Local energies of the spin-(½, 1) XXZ bond-alternating chain

Each cell n ∈ ℤ has spins aₙ and bₙ of lengths ½ and 1 (ħ = 1), and

H = Σₙ [aˣₙbˣₙ + aʸₙbʸₙ + 2 aᶻₙbᶻₙ + 0.5 (bˣₙaˣₙ₊₁ + bʸₙaʸₙ₊₁) + bᶻₙaᶻₙ₊₁].

Bound the ground-state energy per cell, e, by Barta's inequality with Jastrow functions.

Bounds are rounded outwards (lower ones down, upper ones and ⟨H⟩ up), but a fraction's decimal after ≈ is rounded to the nearest. Gaps come from the printed bounds.

Turning every aₙ by π about z leaves no positive off-diagonal element. The ground state is then nonnegative, so for any ψ > 0, e is an average of the local energy Hψ/ψ per cell over configurations, and at least its minimum. For spins of length s and z component m, put ψ = φ Π √binomial(2s, s + m). A step from m to m ± 1 then contributes s ∓ m in place of a square root. A pattern lists the sites in the order a₁, b₁, a₂, … and repeats. In patterns, +, 0 and − are m = 1, 0 and −1.

For φ = 1 the local energy is 1.5 on ↑+, −0.75 on ↑0, −3 on ↑−, 0.375 on ↑+↑0, −1.875 on ↑0↑− and −1.5 on ↑−↓+, and a search of all patterns finds nothing lower than −3.

For φ = Πₙ u^((bᶻₙ)²), lowering aᶻₙ and raising bᶻₙ multiplies φ by u^(2bᶻₙ + 1); lowering bᶻₙ and raising aᶻₙ₊₁, by u^(−2bᶻₙ + 1) (with the values before the move).

pattern | local energy | at u = 5/2
↑+ | 1.5 | 1.5000
↑0 | −0.75u | −1.8750
↑− | −1.5 − 1.5u⁻¹ | −2.1000
↑+↑0 | 0.75 − 0.375u | −0.1875
↑0↑− | −0.75 − 0.75u⁻¹ − 0.375u | −1.9875

Each piece of the local energy depends on at most two consecutive spins, so a configuration is a path through overlapping words, and the lowest is a cycle. The table shows a few, including the lowest from a search of them all, the pattern ↑−, so e ≥ −2.1.

For φ = Πₙ u^(2 aᶻₙbᶻₙ) v^(2 bᶻₙaᶻₙ₊₁), lowering aᶻₙ and raising bᶻₙ multiplies φ by u^(−2bᶻₙ − 1) v^(−2bᶻₙ₋₁ + 2aᶻₙ₊₁); lowering bᶻₙ and raising aᶻₙ₊₁, by u^(−2aᶻₙ + 2bᶻₙ₊₁) v^(2bᶻₙ − 1).

pattern | local energy | at u = 5/9, v = 3/4
↑+ | 1.5 | 1.5000
↑0 | −0.5u⁻¹v − 0.25uv⁻¹ | −0.8602
↑− | −1.5 − uv³ − 0.5u³v | −1.7987
↑+↑0 | 0.75 − 0.375u⁻¹v⁻¹ | −0.1500
↑+↓− | 0.5 − 0.5u⁻³v | −1.6870
↑0↓0 | −0.75u⁻¹v⁻¹ | −1.8000
↑−↓+ | −0.5 − uv⁻³ | −1.8169

With words of four spins, the search finds no cycle below the pattern ↑−↓+, so e ≥ −883/486 ≈ −1.8169.

A matrix-product state of bond dimension 16 gives e ≤ −1.726504. Each row below optimizes one factor for every product of z components of its type and of even degree. Distances count places in the order above. The factors printed above were simplified, so a row of the same type can do better. A gap is the distance to −1.726504 as a fraction of |e| ≈ 1.726504.

products | factors | e ≥ | gap | some lowest patterns | ⟨H⟩ in ψ | time
one site | 1 | −2.050 | 19% | ↑0, ↓+ | −0.484 | 0.02 s
pairs, distance ≤ 1 | 3 | −1.799 | 4.2% | ↓+, ↑+↓−, ↑0↓0 | −1.465 | 0.02 s
pairs, distance ≤ 2 | 5 | −1.750 | 1.4% | ↓+, ↑+↓−, ↑−↓0 | −1.192 | 0.02 s
pairs, distance ≤ 3 | 7 | −1.747 | 1.2% | ↓+, ↑0↓+↓0, ↑−↑−↓0 | −1.490 | 0.08 s
pairs, distance ≤ 4 | 9 | −1.740 | 0.78% | ↓+, ↑0↓+↓+↓0, ↑0↓+↓0↑− | −1.415 | 0.2 s
degree ≤ 4, distance ≤ 2 | 9 | −1.738 | 0.67% | ↑0, ↑−, ↓+ | −1.473 | 0.05 s
degree ≤ 4, distance ≤ 3 | 19 | −1.7291 | 0.15% | ↑−, ↓+, ↑+↓+↓0 | −1.579 | 0.5 s

So local energies and that state give −1.7291 ≤ e ≤ −1.726504. The lower bound comes from the optimized factors of the row “degree ≤ 4, distance ≤ 3”, by a separate certificate that is not printed. For comparison, locally translation-invariant density matrices on seven spins give e ≥ −1.726533 (1 s), a gap of 0.000029, which is 90 times narrower than the 0.002596 of local energies. Altogether, with those density matrices, −1.726533 ≤ e ≤ −1.726504.